Relaxation rate of a birth–death process with division

A count n = 0, 1, 2, … rises by one at rate b(n) = 8 + n (inflow + division) and falls by one at rate d(n) = n + 0.2n(n − 1) + 0.02n(n − 1)(n − 2) (decay + pairwise competition + three-body loss). Bound the generator's gap Δ, with no cut-off on n.

Bounds are rounded outwards (lower ones down, upper ones up), and the constant B in Hardy's inequality is rounded up. Percentages come from the printed bounds.

For any observable f, the differences f(n+1) − f(n) decay under a tridiagonal matrix whose row n is −d(n), a(n) = b(n) + d(n+1), −b(n+1). Constants drop out, so its lowest level is Δ. A positive trial vector with successive ratios v(n) gives Chen's Barta-type bound Δ ≥ inf κ(n), κ = a(n) − d(n)/v(n−1) − b(n+1)v(n).
With v = 1, κ = 0.06n² + 0.34n, and runs 0, 0.4, 0.92, 1.56, 2.32, 3.2, …. Its least value is at n = 0, and gives no bound.

From π(n+1)/π(n) = b(n)/d(n+1), the equilibrium π runs 0.0016, 0.0125, 0.0470, 0.1088, 0.1740, 0.2047, 0.1848, 0.1320, 0.0764, 0.0365, 0.0146, 0.0050, …, with median 5. Hardy's inequality gives Δ ≥ 1/(4B), where B is the largest product of a tail's probability and the resistance Σ1/(πb) between it and the median. From the unrounded π, the largest on each side are 0.1700 × 1.314 for n ≤ 3 and 0.2665 × 0.7622 for n ≥ 7. So Δ ≥ 1/(4 × 0.224) ≥ 1.11.

To force κ ≥ x, take p(n) = b(n+1)v(n) from the pivots p(n) = a(n) − x − b(n)d(n)/p(n−1):
n | b | d | a | p at x = 3.04, rounded down | at 3.05, up
0 | 8 | 0 | 9 | 5.96 | 5.95
1 | 9 | 1 | 11.4 | 6.849 | 6.838
2 | 10 | 2.4 | 14.32 | 7.775 | 7.761
3 | 11 | 4.32 | 17.88 | 8.728 | 8.708
4 | 12 | 6.88 | 22.2 | 9.7 | 9.67
5 | 13 | 10.2 | 27.4 | 10.68 | 10.64
6 | 14 | 14.4 | 33.6 | 11.68 | 11.61
7 | 15 | 19.6 | 40.92 | 12.7 | 12.55
8 | 16 | 25.92 | 49.48 | 13.78 | 13.39
9 | 17 | 33.48 | 59.4 | 15.05 | 13.85
10 | 18 | 42.4 | 70.8 | 17.04 | 12.65
11 | 19 | 52.8 | 83.8 | 21.88 | 1.446
12 | 20 | 64.8 | 98.52 | – | −800.7
As p(11) ≥ b(12), continue with v = 1. Then κ(12 + j) − 3.04 ≥ 0.06j² + 1.78j + 9.68 ≥ 0, so Δ ≥ 3.04. The pivot −800.7 shows that a finite block has a level at or below 3.05, so Δ ≤ 3.05.

The same two tests, with x optimized:
pivots kept | tail v | Δ ≥ | Δ ≤ | width over the best upper bound | seconds
2 | 1 | 0.358 | 6.97 | 217% | 0.05
5 | 1 | 1.79 | 4.34 | 84% | 0.04
7 | 1 | 2.64 | 3.52 | 29% | 0.05
9 | 1 | 2.983 | 3.16 | 5.8% | 0.05
11 | 1 | 3.0395 | 3.059 | 0.64% | 0.04
14 | 1 | 3.04449 | 3.04475 | 0.0085% | 0.04
16 | 1 | 3.04454 | 3.04456 | <0.001% | 0.05

So 3.04454 ≤ Δ ≤ 3.04456, a width of under 0.001% of the upper bound. Hardy reaches 36% of that bound. The test function n has ⟨b⟩/Var n ≈ 13.4/3.78, about 1.16 times that bound (uncertified).